Is there a bond in the 6gδ state of LiH³⁺?

An electron in ℝ³ has H = −½Δ − 3/r_A − 1/r_B in atomic units, with A and B fixed R apart. In ξ = (r_A+r_B)/R and η = (r_B−r_A)/R, the level that becomes 6g in the united atom, 6gδ, has axial angular momentum m = 2, one node in ξ and 2 nodes in η. With its energy E(R), does W = E + 3/R have a well, or dip under its limit at infinite R?

Bounds are rounded outwards (lower ones down, upper ones up), with distances after "good to" rounded up. The percentage and the limit on t come from the printed numbers, and are rounded down.

4dδ, 5fδ and 6gδ never cross, so at large R they end at −9/32 (n = 4 on A), −9/50 (n = 5 on A) and −1/8 (n = 6 on A), 6gδ with parabolic numbers n₁ = 1, n₂ = 2. There W ≈ −1/8 + 2/R − 3/R² + 58/R³ (uncertified), which repels at long range through the charges 1 and 2 of the fragments.

With E = −2p²/R², 2r_Ar_B(H−E) is the sum of X = −∂(ξ²−1)∂ + 4/(ξ²−1) + p²(ξ²−1) − 4Rξ on ξ > 1 and Y = −∂(1−η²)∂ + 4/(1−η²) + p²(1−η²) − 2Rη on |η| < 1. X's second eigenvalue α and Y's third β grow with p and cancel at the level, so 6gδ lies above a trial energy exactly when α + β > 0 there. On Laguerre and Legendre series, X and Y are diagonal plus a sum of squares. Dropping the squares beyond a cut gives exact floors under α and β, and zeroing the coefficients beyond it gives ceilings. At R = 135, cuts at N Laguerre and L Legendre terms give:
N | L | W ≥ | W ≤ | above −1/8?
3 | 16 | −0.1992 | −0.0908 | undecided
3 | 18 | −0.1641 | −0.0994 | undecided
3 | 20 | −0.1263 | −0.1053 | undecided
3 | 23 | −0.1152 | −0.1094 | yes
3 | 26 | −0.1107 | −0.1102 | yes
3 | 29 | −0.1104 | −0.1103 | yes

By the virial theorem the product RE falls as R grows, with slope −⟨−½Δ⟩. So a floor under E at R keeps W ≥ −1/8 inwards as far as (RE + 3)/(−1/8). From R = 150:
E(150) ≥ −0.132, so RW ≥ 150×(−0.132) + 3 = −16.8, good to 135.
E(135) ≥ −0.133, so RW ≥ 135×(−0.133) + 3 = −14.955, good to 120.
E(120) ≥ −0.134, so RW ≥ 120×(−0.134) + 3 = −13.08, good to 105.
E(105) ≥ −0.135, so RW ≥ 105×(−0.135) + 3 = −11.175, good to 90.
E(90) ≥ −0.137, so RW ≥ 90×(−0.137) + 3 = −9.33, good to 75.
E(75) ≥ −0.139, so RW ≥ 75×(−0.139) + 3 = −7.425, good to 60.
E(60) ≥ −0.143, so RW ≥ 60×(−0.143) + 3 = −5.58, good to 45.
E(45) ≥ −0.149, so RW ≥ 45×(−0.149) + 3 = −3.705, good to 30.
E(30) ≥ −0.16, so RW ≥ 30×(−0.16) + 3 = −1.8, good to 15.
E(15) ≥ −0.193, so RW ≥ 15×(−0.193) + 3 = 0.105, which isn't negative.
These 10 steps (70 ms) prove W ≥ −1/8 for all R ≤ 150. They exclude neither a well above −1/8 nor one beyond 150. The 2/R alone would allow steps of 2/(1/8) ≈ 16; the first is 15, and the shortest but the last 15.

At R = 135, E ≤ −0.13254 lies at least 0.00754 under −1/8, which is at least 33.9% of the repulsion 3/135. Multiplying both charges by t and dividing R by t multiplies E by t² and the repulsion by t³, so 6gδ would dip under its limit for t < 0.339.